Temple and Schur bounds for Ni₆ as an open chain of 6

All 6 sites are Ni²⁺ (s = 1). H = Σ J Sᵢ·Sⱼ over 5 bonds (model values, cm⁻¹):
J = 16 on 2–3
J = 12 on 1–2, 4–5, 5–6
J = 10 on 3–4
Bound E(S), the lowest energy of total spin S, and find the ground state's spin.

Bounds are rounded outwards (lower ones down, upper ones up), and the squared elements w and the terms of Schur's sum are rounded up. Errors and differences come from the printed numbers.

With S(…) summing spins, H is H₀ = 12 S(1,3)·S₂ + 12 S(4,6)·S₅ plus V = 4 S₂·S₃ + 10 S₃·S₄. If S(1,3), S(1,2,3), S(4,6) and S(4,5,6) have spins a, b, c and d, H₀ has Kambe's levels ε = −6 a(a+1) + 6 b(b+1) − 6 c(c+1) + 6 d(d+1) − 24. Piece by piece,
  4 S₃·S(2,4) ≥ −4×1×(2 + 1) = −12
  6 S₃·S₄ ≥ −6×1×(1 + 1) = −12
Pairs in several pieces get their full J: 6 + 4 = 10 on 3–4. So V ≥ −12 − 12 = −24.

By Weyl, a sector's nth level is at least its nth ε − 24; ρ is this bound for n = 2. Its first Kambe state has ⟨H⟩ = η ≥ E, where each bond of V adds J × projection factors × the dot product of the groups it joins. V's squared elements w to other states follow from 6j symbols, and only nonzero ones are listed. Temple gives E ≥ η − Σw/(ρ − η) if η < ρ. The Schur complement gives E ≥ L if L < ρ and Σ w/(ε − 24 − L) ≤ η − L.

S = 0, 15 multiplets: (a, b, c, d) = (2, 1, 2, 1) at ε = −72, (1, 0, 1, 0) at −48, (1, 1, 2, 1) at −48, (2, 1, 1, 1) at −48, …
  η = −72 + 4×(1/2)×(−3) + 10×(3/4)×(3/4)×(−2) = −89.25, and ρ = −72.
  To (1, 0, 1, 0) at −48: w = 10²×25/108 < 23.149
  To (1, 1, 2, 1) at −48: w = (4×4 − 3×10)²×5/192 < 5.1042
  To (2, 1, 1, 1) at −48: w = 10²×15/64 < 23.438
  To (1, 1, 1, 1) at −24: w = 10²×25/576 < 4.3403
  To (2, 2, 2, 2) at −24: w = 10²×27/320 = 8.4375
  To (1, 2, 2, 2) at 0: w = 10²×1/320 = 0.3125
  To (2, 2, 1, 2) at 0: w = 10²×1/320 = 0.3125
  To (1, 2, 1, 2) at 24: w = 10²×1/8640 < 0.011575
  Temple: E ≥ −89.25 − 65.105575/17.25 ≥ −93.03.
  Schur: L = −92.12 works, as 23.149/20.12 + 5.1042/20.12 + 23.438/20.12 + 4.3403/44.12 + 8.4375/44.12 + 0.3125/68.12 + 0.3125/68.12 + 0.011575/92.12 ≤ 1.1506 + 0.2537 + 1.165 + 0.0984 + 0.1913 + 0.0046 + 0.0046 + 0.0002 = 2.8684 ≤ 2.87.

S = 1, 36 multiplets: (a, b, c, d) = (2, 1, 2, 1) at ε = −72, (1, 0, 2, 1) at −60, (2, 1, 1, 0) at −60, (1, 1, 2, 1) at −48, …
  η = −72 + 4×(1/2)×(−3) + 10×(3/4)×(3/4)×(−1) = −83.625, and ρ = −84.
  To (1, 0, 2, 1) at −60: w = 10²×5/16 = 31.25
  To (2, 1, 1, 0) at −60: w = 10²×5/16 = 31.25
  To (1, 1, 2, 1) at −48: w = (8×4 − 3×10)²×5/768 < 0.02605
  To (2, 1, 1, 1) at −48: w = 10²×15/256 < 5.86
  To (2, 1, 2, 2) at −48: w = 10²×27/256 < 10.55
  To (2, 2, 2, 1) at −48: w = 10²×27/256 < 10.55
  To (1, 0, 1, 1) at −36: w = 10²×25/432 < 5.788
  To (1, 1, 1, 0) at −36: w = 10²×25/432 < 5.788
  To (1, 1, 1, 1) at −24: w = 10²×25/2304 < 1.086
  To (1, 1, 2, 2) at −24: w = 10²×5/256 < 1.954
  To (2, 1, 1, 2) at −24: w = 10²×1/256 < 0.3907
  To (1, 2, 2, 1) at −24: w = 10²×1/256 < 0.3907
  To (2, 2, 1, 1) at −24: w = 10²×5/256 < 1.954
  To (2, 2, 2, 2) at −24: w = 10²×81/1280 < 6.329
  To (1, 1, 1, 2) at 0: w = 10²×5/6912 < 0.07234
  To (1, 2, 1, 1) at 0: w = 10²×5/6912 < 0.07234
  To (1, 2, 2, 2) at 0: w = 10²×3/1280 < 0.2344
  To (2, 2, 1, 2) at 0: w = 10²×3/1280 < 0.2344
  To (1, 2, 1, 2) at 24: w = 10²×1/11520 < 0.008681
  Temple fails, as η ≥ ρ.
  Schur: L = −92.73 works, as 31.25/8.73 + 31.25/8.73 + 0.02605/20.73 + 5.86/20.73 + 10.55/20.73 + 10.55/20.73 + 5.788/32.73 + 5.788/32.73 + 1.086/44.73 + 1.954/44.73 + 0.3907/44.73 + 0.3907/44.73 + 1.954/44.73 + 6.329/44.73 + 0.07234/68.73 + 0.07234/68.73 + 0.2344/68.73 + 0.2344/68.73 + 0.008681/92.73 ≤ 3.58 + 3.58 + 0.002 + 0.283 + 0.509 + 0.509 + 0.177 + 0.177 + 0.025 + 0.044 + 0.009 + 0.009 + 0.044 + 0.142 + 0.002 + 0.002 + 0.004 + 0.004 + 0.001 = 9.103 ≤ 9.105.

S = 2, 40 multiplets: (a, b, c, d) = (2, 1, 2, 1) at ε = −72, (1, 1, 2, 1) at −48, (2, 1, 1, 1) at −48, (2, 1, 2, 2) at −48, …
  η = −72 + 4×(1/2)×(−3) + 10×(3/4)×(3/4) = −72.375, and ρ = −72.
  To (1, 1, 2, 1) at −48: w = (8×4 + 3×10)²×5/768 < 25.027
  To (2, 1, 1, 1) at −48: w = 10²×15/256 < 5.8594
  To (2, 1, 2, 2) at −48: w = 10²×243/1280 < 18.985
  To (2, 2, 2, 1) at −48: w = 10²×243/1280 < 18.985
  To (1, 0, 2, 2) at −36: w = 10²×1/16 = 6.25
  To (2, 2, 1, 0) at −36: w = 10²×1/16 = 6.25
  To (1, 1, 1, 1) at −24: w = 10²×25/2304 < 1.0851
  To (1, 1, 2, 2) at −24: w = 10²×9/256 < 3.5157
  To (2, 1, 1, 2) at −24: w = 10²×9/1280 < 0.70313
  To (1, 2, 2, 1) at −24: w = 10²×9/1280 < 0.70313
  To (2, 2, 1, 1) at −24: w = 10²×9/256 < 3.5157
  To (2, 2, 2, 2) at −24: w = 10²×189/6400 < 2.9532
  To (1, 0, 1, 2) at −12: w = 10²×1/432 < 0.23149
  To (1, 2, 1, 0) at −12: w = 10²×1/432 < 0.23149
  To (1, 1, 1, 2) at 0: w = 10²×1/768 < 0.13021
  To (1, 2, 1, 1) at 0: w = 10²×1/768 < 0.13021
  To (1, 2, 2, 2) at 0: w = 10²×7/6400 < 0.10938
  To (2, 2, 1, 2) at 0: w = 10²×7/6400 < 0.10938
  To (1, 2, 1, 2) at 24: w = 10²×7/172800 < 0.004051
  Temple: E ≥ −72.375 − 94.778571/0.375 ≥ −325.12, worse than Weyl's −96.
  Schur: L = −81.01 works, as 25.027/9.01 + 5.8594/9.01 + 18.985/9.01 + 18.985/9.01 + 6.25/21.01 + 6.25/21.01 + 1.0851/33.01 + 3.5157/33.01 + 0.70313/33.01 + 0.70313/33.01 + 3.5157/33.01 + 2.9532/33.01 + 0.23149/45.01 + 0.23149/45.01 + 0.13021/57.01 + 0.13021/57.01 + 0.10938/57.01 + 0.10938/57.01 + 0.004051/81.01 ≤ 2.7777 + 0.6504 + 2.1072 + 2.1072 + 0.2975 + 0.2975 + 0.0329 + 0.1066 + 0.0214 + 0.0214 + 0.1066 + 0.0895 + 0.0052 + 0.0052 + 0.0023 + 0.0023 + 0.002 + 0.002 + 0.0001 = 8.635 ≤ 8.635.

Diagonalization certifies −90.79598 ≤ E(0) ≤ −90.79597. Errors from that upper end, relative to η − E ≈ −89.25 + 90.79597 = 1.54597, with Schur and Ritz keeping the lowest Kambe states exactly:
  Weyl: ≥ −96 (337%)
  Temple: ≥ −93.03 (145%)
  1 state: ≥ −92.12 (86%), ≤ −89.25 (100%)
  4 states: ≥ −90.852 (3.6%), ≤ −90.56 (15%)
  6 states: ≥ −90.848 (3.4%), ≤ −90.57 (15%)
  10 states: ≥ −90.8003 (0.28%), ≤ −90.779 (1.1%)
  14 states: ≥ −90.79598 (<0.01%), ≤ −90.79595 (<0.01%)
Second-order perturbation theory, −89.25 − 23.149/24 − 5.1042/24 − 23.438/24 − 4.3403/48 − 8.4375/48 − 0.3125/72 − 0.3125/72 − 0.011575/96 ≈ −91.68, is too low by 57% of η − E.

For other spins Weyl gives E(3) ≥ −72 from (2, 1, 2, 2), E(4) ≥ −48 from (2, 2, 2, 2), E(5) ≥ −12 from (2, 2, 2, 3), and no less for the rest. That leaves S = 0 and 1 open. With every sector diagonalized, E(0) ≤ −90.79597 and any other spin has E ≥ −87.841, so 0 is lowest, by at least 2.95497 cm⁻¹.